Dicke model of 2 qubits

N = 2 qubits with Pauli matrices X, Y, Z couple to an untruncated mode through q = a + a† and y = ΣXᵢ/√N. In units of a's quantum,
H = a†a + 0.5ΣZᵢ + 0.3qy.
Enclose the ground energy E over all spin sectors, and ⟨q²⟩.

Bounds and percentage ranges are rounded outwards (lower ends down, upper ends up), and product states' energies are rounded up. Gaps and percentage errors come from the printed numbers.

With |A|² = A†A, a†a = |a − a†|²/4 + q²/4 − 1/2, so the commuting coordinates x = (q, y) have the potential xᵀKx/4, with K = [1, 0.6; 0.6, 0]. The qubits' splitting is Δ = 1. If their total spin were an oscillator (Holstein–Primakoff), the squared frequencies would be the eigenvalues of diag(1, 1)(K + diag(0, 1)), so z² − 2z + 0.64 = 0 and z ≈ 0.400, 1.60. The unrounded roots estimate E as (Σ√z − 2)/2 − 1 ≈ −1.051317. A product state with ⟨X⟩ = 0, and each mode in its best Gaussian state, gives E ≤ −1.00000. Ritz's method on 243 permutation-symmetric states about it gives E ≤ −1.04826, a gain of C ≈ 0.0483.

From below, subtract |A|²/4 for one operator A on each mode and each qubit, as if the ground state were a Gaussian in x.
For a: A = (a − a†) + 0.953q + 0.315y. Its commutator leaves (0.953 − 1)/2 = −0.0235.
For a qubit: A = −icY + 1.039(X − y/√2) + (0.302q + 0.989y)/√2. Its own X has the weight 1.039 + (0.989 − 1.039)/2 = 1.014, so c = 1/1.014 ≈ 0.98619 makes the commutator supply 0.5Z. In the sum over the group, Σ(X − y/√N)² = N − y² and its cross terms cancel, so the group costs 2(c² + 1.039²)/4 ≤ 1.02605.
Let W's rows be the linear forms in x that end each A. What is left of K is
K + diag(0, 1.039²) − WᵀW = [0.000587, 0.001127; 0.001127, 0.002175].
That is positive semidefinite, with the nonzero pivots 5.9e-4, 1.1e-5, so E ≥ −0.0235 − 1.02605 = −1.04955.

With more digits, and with parts of W left out:
restriction | lower bound | gap/C | time
no x in the mode's A (adiabatic) | −1.501 | 9.4 | 8 ms
W diagonal | −1.342 | 6.1 | 9 ms
no q in the qubits' A | −1.095 | 0.97 | 9 ms
no y in the mode's A | −1.095 | 0.97 | 10 ms
no restriction | −1.04900 | 0.015 | 10 ms
The oscillator estimate is too low by 4.7% to 6.4% of C.

Re-optimized squares give H + 0.05q² ≥ −0.99426 and H − 0.01q² ≥ −1.06084. Subtracting E ≤ −1.04826 and dividing shows 1.08 ≤ ⟨q²⟩ ≤ 1.258 in the ground state, where a's vacuum has 1.

With one thing changed, and C taken afresh in each row:
change | product state's ⟨X⟩ | its energy | oscillator estimate | E | gap/C
mode–qubit couplings × 0.25 | 0 | −1.0000000 | −1.0028325 | [−1.0028267, −1.0028244] | 8.1e-4
× 0.5 | 0 | −1.000000 | −1.011582 | [−1.011479, −1.011443] | 0.0031
× 0.75 | 0 | −1.00000 | −1.02711 | [−1.02651, −1.02631] | 0.0076
× 1.5 | 0 | −1.0000 | −1.1527 | [−1.1252, −1.1193] | 0.049
× 2 | 0.72 | −1.067 | unstable | [−1.275, −1.245] | 0.17
each N × 4 | 0 | −4.00000 | −4.05132 | [−4.05069, −4.05043] | 0.0052
each N × 20 | 0 | −20.000000 | −20.051317 | [−20.051187, −20.051131] | 0.0011